Gap of a deformed AKLT model on a decorated dice lattice

Put a spin 3/2 on each vertex of degree 3 and a spin 3 on each vertex of degree 6 of the dice lattice (the hubs), and 3 spins 1 along each edge. Ω is the valence-bond state with one spin-½ singlet on each bond, and with its amplitudes multiplied by √2 for each spin 1 in the state Sᶻ = 0. H sums, over neighbouring pairs, the projector on their states that never occur in Ω, which is its unique ground state. Bound the gap Δ on all large tori.

All bounds and ranges are rounded outwards (lower limits down, upper ones up). The percentage width comes from the printed bounds.

A star is a hub with ℓ sites on each leg. Its zero-energy states are labelled by a free spin ½ at the end of each leg. Their Gram matrix is the hub's symmetrizer, with each site multiplying its leg's σᶻ by 0 and σˣ, σʸ by −1/2. Normalized to mean 1, it has the eigenvalues
degree 3, ℓ = 1: 5/6 (×4), 1 (×2), 4/3 (×2)
degree 3, ℓ = 2: 23/24 (×4), 1 (×2), 13/12 (×2)
degree 6, ℓ = 1: 83/140 (×5), 7/10 (×18), 113/140 (×9), 11/6 (×2), 38/15 (×2), 393/140 (×1), and others in between
degree 6, ℓ = 2: 1579/1792 (×5), 147/160 (×18), 8569/8960 (×9), 29/24 (×2), 323/240 (×2), 1.394 (×1), and others in between

Neighbouring stars share 2ℓ − 3 sites. Let δ be the cosine of the least nonzero angle between their zero-energy spaces, which such Gram matrices determine. The projectors P on the stars' excited states obey {P,P′} ≥ −δ(tP + P′/t) for any t > 0, and other pairs commute. So ΣP has a gap of at least 1 − (3√2)δ:
ℓ | shared sites b | (1/2)ᵇ, for comparison | δ ≤ | 1 − (3√2)δ ≥ | seconds, including any work on the star's gap below
2 | 1 | 0.500 | 0.508 | −1.156 | 0.6
3 | 3 | 0.125 | 0.126 | 0.465 | 4

The star with ℓ = 1 can be diagonalized. Its lowest sectors:
degree | Sᶻ | states | zero modes | next level ≥
3 | 1/2 | 22 | 3 | 0.1569
3 | 3/2 | 17 | 1 | 0.2551
3 | 5/2 | 10 | 0 | 0.4852
3 | 7/2 | 4 | 0 | 1.4999
6 | 0 | 673 | 20 | 0.0161
6 | 1 | 644 | 15 | 0.0189
6 | 2 | 560 | 6 | 0.0313
6 | 3 | 435 | 1 | 0.08
6 | 4 | 294 | 0 | 0.2394
6 | 5 | 168 | 0 | 0.7708
Longer legs are glued on one at a time, each sharing one site with the star. Parts with gaps e and e′, whose zero-energy spaces meet at cosine d, have a joint gap of at least [e + e′ − √((e − e′)² + 4ee′d²)]/2. A star's terms add up to at least eP, and no bond lies in more than two stars, so H ≥ (e/2)ΣP.
For ℓ = 3, a leg has e′ ≥ 0.4999. At degree 3 the steps have d ≤ 0.523, 0.506, 0.501 and leave e ≥ 0.102, 0.0715, 0.0514. At degree 6 the steps have d ≤ 0.569, 0.56, 0.55, 0.536, 0.522, 0.511 and leave e ≥ 0.0107, 0.00729, 0.00506, 0.00359, 0.0026, 0.00191. So Δ ≥ 0.00191 × 0.465/2 ≥ 0.000444.

Upper bound. Act on Ω with Σ(−1)ⁱuᵢOᵢ over the spins 1 of one edge, which by symmetry gives a state orthogonal to it. On that edge and its two hubs, Ω is an unknown mixture within 18 zero-energy states, so the trial energy lies between the extreme eigenvalues of a problem of that size:
O | u | trial energy
Sᶻ | 1, 1, 1 | 0.707 to 0.897
Sᶻ | 3, −4, 5 | 0.321 to 0.862
S⁺ | 1, 1, 1 | 0.276 to 0.434
S⁺ | 4, 4, 5 | 0.276 to 0.434

So the model is gapped, with 0.000444 ≤ Δ ≤ 0.434, a width of 99.9% of the upper bound.